Weighted clusters for the spin-1/2 XXZ model in a field on the anisotropic kagome lattice, J = (1, 0.5), Δ = 2, h = 0.8

Spins 1/2 sit on the infinite anisotropic kagome lattice. Its 2D cell has three sites (A, B1, B2), and B1(0,1) is B1 shifted by (0,1) cells. Each cell's six bonds form two symmetry classes:
class 1, J₁ = 1: A–B1, A–B1(0,1), A–B2, A–B2(−1,1) (making a connected net)
class 2, J₂ = 0.5: B1–B2, B1–B2(−1,0) (making chains)
H = Σ J (SˣᵢSˣⱼ + SʸᵢSʸⱼ + Δ SᶻᵢSᶻⱼ) − h Σ Sᶻᵢ counts each bond once, with Δ = 2, h = 0.8 and ħ = 1. Bound the ground-state energy per site, e.

Bounds are rounded outwards (lower ones down, upper ones up), and the levels in the term-by-term sum down. Gaps and percentages come from the printed numbers.

Let t₁, t₂ be the means of ⟨SˣSˣ + SʸSʸ⟩ over each class, z₁, z₂ those of ⟨SᶻSᶻ⟩ over each class and m(A), m(B) those of ⟨Sᶻ⟩ over each letter's sites. Then e = (4/3)t₁ + (1/3)t₂ + (8/3)z₁ + (2/3)z₂ − (4/15)m(A) − (8/15)m(B). Let each bond take the field 0.2 |J| from an A site and (4/15)|J| from a B site. One bond splits by its total Sᶻ, with levels −0.5 ± √(0.5² + (1/30)²), 4/15, 11/15 in class 1; −0.5, 0, 7/60, 23/60 in class 2. Term by term, e ≥ −(4/3) × 1.0012 − (2/3) × 0.5 > −1.6683.

Any state bounds e from above. These repeat a unit along the given cell vectors, perhaps with commuting or disjoint gates on top, so that interval arithmetic can evaluate them on the infinite lattice.
optimized unit | repeated by | e ≤
six unentangled spins | (1,0) (1,−2) | −0.6333
six spins with 12 commuting gates exp(−iθSᶻSᶻ), one a bond, in local axes | (1,0) (1,−2) | −0.7238
one 12-site cluster | (2,−2) (1,1) | −0.7067
one 12-site cluster joined by two 4-site gates | (2,−2) (1,1) | −0.7288

For Anderson's cluster bound, spread one cell's total couplings, 4 for t₁, 1 for t₂, 8 for z₁, 2 for z₂, −0.8 for m(A) and −1.6 for m(B), over the matching terms in a cluster, to make an operator W. Averaged over its symmetry copies, ⟨W⟩ = 3e in the ground state, so e ≥ λ/3 for its lowest eigenvalue λ. The weights can be tuned, and other terms added with weights that cancel over equivalent places, since neither changes that average. These are six of 50 clusters tried with tuned weights, each the best trade-off of bound and simplicity in its size range, except V, picked as a weaker contrast:
I, A with its four neighbours: A, B1, B2, B1(0,1), B2(−1,1)
II, a triangle with four of its six neighbours: A, B1, B2, B1(0,1), B2(−1,1), A(0,−1), A(1,−1)
III, A with its four neighbours and four further sites: A, B1, B2, B1(0,1), B2(−1,1), A(0,1), A(0,−1), A(1,−1), A(−1,1)
IV, a triangle with its six neighbours and two further sites: A, B1, B2, A(0,−1), A(1,−1), B1(1,0), B2(−1,0), B1(0,1), B2(−1,1), A(0,1), A(−1,1)
V, a hexagon with its six neighbours: A, B2, B1(1,0), A(1,0), B2(0,1), B1(0,1), A(0,1), A(1,−1), B1, B2(1,0), B1(1,1), B2(−1,1)
VI, A with its four neighbours and nine further sites: A, B1, B2, B1(0,1), B2(−1,1), B1(−1,1), A(−1,1), B1(1,0), A(1,−1), B2(−1,0), A(0,−1), B2(0,1), A(0,1), A(−1,0)

The table has certified lower bounds on e, with the number of free weights in brackets. The gap is from a row's best bound to the best trial state's energy, relative to that energy's magnitude, 0.7288.
cluster | sites | bonds by class | equal weights | tuned weights | added pair terms | added three-site terms | gap | seconds
I | 5 | 4+2 | −0.7560 | none free | none free | none free | 3.7% | <0.1
II | 7 | 6+2 | −0.8490 | −0.7353 (8) | none free | −0.7353 (18) | 0.89% | 0.6
III | 9 | 8+2 | −0.8678 | −0.7317 (3) | none free | −0.7315 (4) | 0.37% | 2
IV | 11 | 10+4 | −0.8358 | −0.7315 (16) | −0.7313 (30) | −0.7307 (139) | 0.26% | 49
V | 12 | 12+6 | −0.7784 | −0.7347 (8) | −0.7346 (12) | −0.7344 (38) | 0.77% | 20
VI | 14 | 14+6 | −0.8059 | −0.7313 (22) | −0.7309 (64) | not run | 0.29% | 80
On IV, tuned weights close 97% of the gap from −0.8358, added pair terms 0.19% and added three-site terms 0.56%. The 11 sites of IV beat the 12 of V by 0.0037.

Number the sites of III from 1 to 9. Each row's terms share its weight evenly.
for | terms | equal weight | mean in a ground state of that W | tuned weight
t₁ | 1–2, 1–3, 1–4, 1–5 | 2 | −0.107 | 3.6
t₁ | 2–7, 3–8, 4–6, 5–9 | 2 | −0.389 | 0.4
t₂ | 2–3, 4–5 | 1 | −0.038 | 1
z₁ | 1–2, 1–3, 1–4, 1–5 | 4 | −0.132 | 5.9
z₁ | 2–7, 3–8, 4–6, 5–9 | 4 | −0.237 | 2.1
z₂ | 2–3, 4–5 | 2 | 0.042 | 2
m(A) | 1 | −0.16 | −0.428 | 0.2
m(A) | 6, 7, 8, 9 | −0.64 | −0.283 | −1
m(B) | 2, 3, 4, 5 | −1.6 | 0.265 | −1.6
Equal weights let t₁ be −0.389 on 2–7 but −0.107 on the equivalent 1–2. Tuning gives these two terms the weights 0.10 and 0.90, and both means become −0.140 in a mixture of the tuned W's lowest states. For total Sᶻ = −3/2, −1/2, 1/2, 3/2, 5/2, W's lowest levels are −1.5157, −2.1951, −2.1960, −2.1939, −2.1817, and no other sector goes below the least of them. With these rounded weights, interval Cholesky factorization proves W ≥ −2.1960, so e ≥ −0.7320. The table's −0.7317 comes from a separate certificate, with the weights tuned to seven decimals.

The best lower bound is the table's entry for IV with added three-site terms, whose certificate isn't printed. So −0.7307 ≤ e ≤ −0.7288. Diagonalizing 12 sites with periods (2,0) (1,−2) gives an uncertified −0.7343, which the lower bound rules out for the infinite lattice.

Retuning cluster IV, without added terms, at other values of h gives these bounds, beside some of its uncertified means:
h | e ≥ | m(A) | m(B)
0.2 | −0.6327 | −0.40 | 0.45
0.4 | −0.6655 | −0.40 | 0.45
0.6 | −0.6984 | −0.41 | 0.45
1 | −0.7646 | −0.41 | 0.45
1.2 | −0.7978 | −0.41 | 0.45
1.6 | −0.8643 | −0.41 | 0.45
Used as a trial state at another h, the original ground state has energy e + (−(1/3)m(A) − (2/3)m(B))(h − 0.8), which can't be below that row's bound. Since e ≤ −0.7288, h = 1.6 gives (1/3)m(A) + (2/3)m(B) ≤ (−0.8643 + 0.7288)/(−0.8) ≤ 0.170 and h = 0.2 gives (1/3)m(A) + (2/3)m(B) ≥ (−0.6327 + 0.7288)/0.6 ≥ 0.160.